A Delsarte–Yudin test of a cyclic code of length 26 and dimension 7 over GF(3) as a ground state of 1/(r² + 2) on S⁵¹

N = 2187 classical particles lie on the unit sphere in ℝ⁵², and r is the chord between two. The energy E sums 1/(r² + 2) over all 2390391 pairs, and E₀ is its minimum. The candidate is the sequences of length 26 over GF(3) that obey the linear recurrence with characteristic polynomial z⁷ + 2z⁶ + z⁴ + z³ + 1, with each symbol replaced by a vertex of an equilateral triangle centred at 0 and the whole vector normalized.

Bounds are rounded outwards (lower ones down, upper ones up). Unlike other decimals, differences from a bound (also as percentages) use its printed value, and shares of the slack are rounded so that they add up.

Words that differ in w places have the inner product 1 − (3/52)w. The code is linear, and listing it gives each word's partners as 390 at w = 14, 312 at w = 15, 520 at w = 17, 260 at w = 18, 546 at w = 20, 156 at w = 21, 2 at w = 26.

With t = x·y = 1 − r²/2, a pair has f(t) = 1/(4 − 2t). The zonal polynomials of S⁵¹ are P₁ = t, P₂ = (52t² − 1)/51, P₃ = (18t³ − t)/17, P₄ = (1008t⁴ − 108t² + 1)/901, P₅ = (3248t⁵ − 560t³ + 15t)/2703, … Decimals are calculated from unrounded values, and then rounded.
t | partners n | f | P₂ | P₃ | P₄ | P₅
−1/2 | 2 | 1/5 | 4/17 | −7/68 | 37/901 | −13/901
−11/52 | 156 | 26/115 | 23/884 | 2893/1195168 | −0.0020138 | 0.00027824
−2/13 | 546 | 13/56 | 1/221 | 194/37349 | −0.0011005 | −0.00020291
−1/26 | 260 | 13/53 | −4/221 | 329/149396 | 0.00093501 | −0.00020175
1/52 | 520 | 26/103 | −1/52 | −79/70304 | 487/456976 | 2501/23762752
7/52 | 312 | 26/97 | −1/884 | −6377/1195168 | −0.00069489 | 0.00029476
5/26 | 390 | 13/47 | 4/221 | −565/149396 | −0.0017930 | −9.0200×10⁻⁵
So E/N = ½ Σ n f = 274.47825. The candidate's structure factors S_k = 1 + Σ n P_k are S₁ = 0, S₂ = 0, S₃ = 19683/22984, S₄ = 0.048336, S₅ = 0.96282, so it's a 2-design. Any configuration's S_k are sums of squares, and for h = Σ c_k P_k,
2E/N = 2187c₀ − h(1) + Σ n (f − h) + Σ_(k≥1) c_k S_k.
A bound needs h ≤ f and c₁, c₂, … ≥ 0.

In an ideal 4-design, the 2186 partners would have Σt = −1, Σt² = 2135/52, Σt³ = −1, Σt⁴ = 139/104. Radau quadrature puts them at −1 and the roots of 112482t² + 1138t − 2083, that is at −1, −0.1412, 0.1311, with weights 0.58, 1053.65, 1131.77. Let h touch f nearby. The divided differences of f at −1, −1/7, −1/7, 1/7, 1/7 are
order 0: 1/6, 7/30, 7/30, 7/26, 7/26
order 1: 7/90, 49/450, 49/390, 49/338
order 2: 49/1350, 343/5850, 343/5070
order 3: 343/17550, 2401/76050
order 4: 2401/228150
Newton's products expand as
t + 1 = 1 + P₁
(t + 1)(t + 1/7) = 59/364 + (8/7) P₁ + (51/52) P₂
(t + 1)(t + 1/7)² = 115/2548 + (319/882) P₁ + (459/364) P₂ + (17/18) P₃
(t + 1)(t + 1/7)²(t − 1/7) = 163/321048 + (124/3087) P₁ + (2295/10192) P₂ + (68/63) P₃ + (901/1008) P₄
So h = 0.25121507 + 0.12675068 P₁ + 0.06261297 P₂ + (40817/1368900) P₃ + 0.0094066708 P₄. The slack f − h = (2401/228150)(t + 1)(t + 1/7)²(t − 1/7)²/(2 − t) is nonnegative on [−1, 1). Hence E₀/N ≥ (2187c₀ − h(1))/2 ≈ (2187 × 0.25121507 − 12163/25350)/2, and
274.4637 ≤ E₀/N ≤ 274.4783.

These bounds differ by 0.0146, which is 14% of the 0.104 saved over random positions. Of the slack, 0.8% comes from t = −1/2, 1.2% from t = −11/52, 0.1% from t = −2/13, 1.6% from t = −1/26, 3.9% from t = 1/52, under 0.1% from t = 7/52, 2.6% from t = 5/26, 88.2% from S₃ and 1.6% from S₄.

Lower degrees give 273.1 (degree 1, contacts at −0.0005), 274.05 (degree 2, contacts at −1, 0.018) and 274.461 (degree 3, contacts at −0.149, 0.126).